Grand potential of free fermions on the honeycomb lattice at T = 1

The infinite honeycomb lattice has sites A and B in each cell (r₁,r₂). The bonds are A–B, A–B(−1,0), A–B(0,−1) and their translates, where a bare letter means cell 0. Spinless fermions hop with the one-particle matrix h, whose elements are −1 on every bond, with site energies 1 on A and −1 on B measured from the chemical potential. With Boltzmann's constant 1, bound W = −T ln 2 − Ω, where Ω is the grand potential per site.

Bounds are rounded outwards (lower ones down, upper ones up), and the gaps between them come from the printed numbers.

Over h's eigenvalues ε, Ω = ⟨ε⟩/2 − T⟨ln 2cosh(ε/2T)⟩. So W is the mean of g(x) = ln cosh((1/2)√x) over the spectrum of x = h². As a sum of T ln(1 + x/ν²) over Matsubara frequencies ν, g has derivatives of alternating sign. The largest absolute row sum of h is 4, so x ≤ 16. The site energies anticommute with the hopping, so x ≥ 1.

Summing the squares in a row of hᵏ gives the diagonal of h²ᵏ.
h²: 4×1² = 4; h⁴: 4² + 6×1² = 22; h⁶: 3×6² + 4² + 3×2² + 12×1² = 148; h⁸: 22² + 6×10² + 6×2² + 6×1² = 1114.

For k = 0, 1, …, the moments mₖ = ⟨xᵏ⟩ begin 1, 4, 22, 148, 1114, 8944, 74776, 642688. The means of (16 − x)xᵏ begin 12, 42, 204, 1254, 8880, 68328. Those of (x − 1)xᵏ begin 3, 18, 126, 966, 7830, 65832, and with both factors 30, 162, 1050, 7626.

A Gauss, Radau or Lobatto rule replaces the spectrum by a few weighted nodes with the same moments up to order K, fixing none, one or both ends of x's range as nodes. The others are the roots of a polynomial that is orthogonal under the weight which vanishes at those ends. The rule integrates a Hermite interpolant of g, whose remainder has one sign, so rules with a node at 1 give lower bounds and the others upper bounds.
K = 1: Lobatto gives (4/5) g(1) + (1/5) g(16) ≈ 0.096 + 0.265, so W ≥ 0.361.
   Gauss gives g(4), so W ≤ 0.434.
K = 2: Radau gives (2/5) g(1) + (3/5) g(6) ≈ 0.0480 + 0.3686, so W ≥ 0.4166.
   Radau gives (24/25) g(7/2) + (1/25) g(16) ≈ 0.3701 + 0.0530, so W ≤ 0.4231.
K = 3: Lobatto gives (19/55) g(1) + (375/583) g(27/5) + (3/265) g(16) ≈ 0.04149 + 0.36159 + 0.01500, so W ≥ 0.41808.
   Gauss, from the roots of x² − 10x + 18, gives 0.68898 g(5 − √7) + 0.31102 g(5 + √7) ≈ 0.18552 + 0.23341, so W ≤ 0.41893.
K = 4: Radau, from the roots of 3x² − 35x + 84, gives (5/26) g(1) + 0.587917 g((35 − √217)/6) + 0.219775 g((35 + √217)/6) ≈ 0.023099 + 0.219599 + 0.176042, so W ≥ 0.418740.
   Radau, from the roots of 19x² − 180x + 307, gives 0.65083197 g((90 − √2267)/19) + 0.34698558 g((90 + √2267)/19) + (5/2291) g(16) ≈ 0.1667706 + 0.2491605 + 0.0028918, so W ≤ 0.418823.
K = 5: Lobatto, from the roots of 73x² − 815x + 1846, gives (469/2760) g(1) + 0.58179008 g(3.1587245) + 0.24769525 g(8.00566) + (11/18735) g(16) ≈ 0.0204108 + 0.2046301 + 0.1929387 + 0.0007780, so W ≥ 0.418757.
   Gauss, from the roots of 5x³ − 78x² + 345x − 404, gives 0.491087 g(1.85976) + 0.360185 g(4.93308) + 0.1487283 g(8.807154) ≈ 0.106279 + 0.187434 + 0.125057, so W ≤ 0.418770.

Gaps are relative to the last row's midpoint, W ≈ 0.419.
K | W ≥ | W ≤ | gap/W
6 | 0.4187665 | 0.4187679 | 0.00033%
7 | 0.41876681 | 0.41876701 | 4.8×10⁻⁵%
These rules and 20 exact moments took 0.05 s. The high-temperature series begins 1/2 − 11/96 + 37/720 − 9469/322560 ≈ 0.4074. Over a range of T, K = 7 gives:
T | W ≥ | W ≤
4 | 0.123258 | 0.123259
2 | 0.237085 | 0.237086
1 | 0.418766 | 0.418768
1/2 | 0.626699 | 0.626728
1/4 | 0.78222 | 0.78244

The derivatives of ½√x tanh(√x/2T) and of √x alternate too. At K = 7, the first gives the energy −0.7192576 ≤ ⟨H − μN⟩ ≤ −0.7192555 per site, hence for the entropy s = (⟨H − μN⟩ − Ω)/T, 0.3926563 ≤ s ≤ 0.3926587. The second gives −0.95513 ≤ Ω ≤ −0.95481 at T = 0.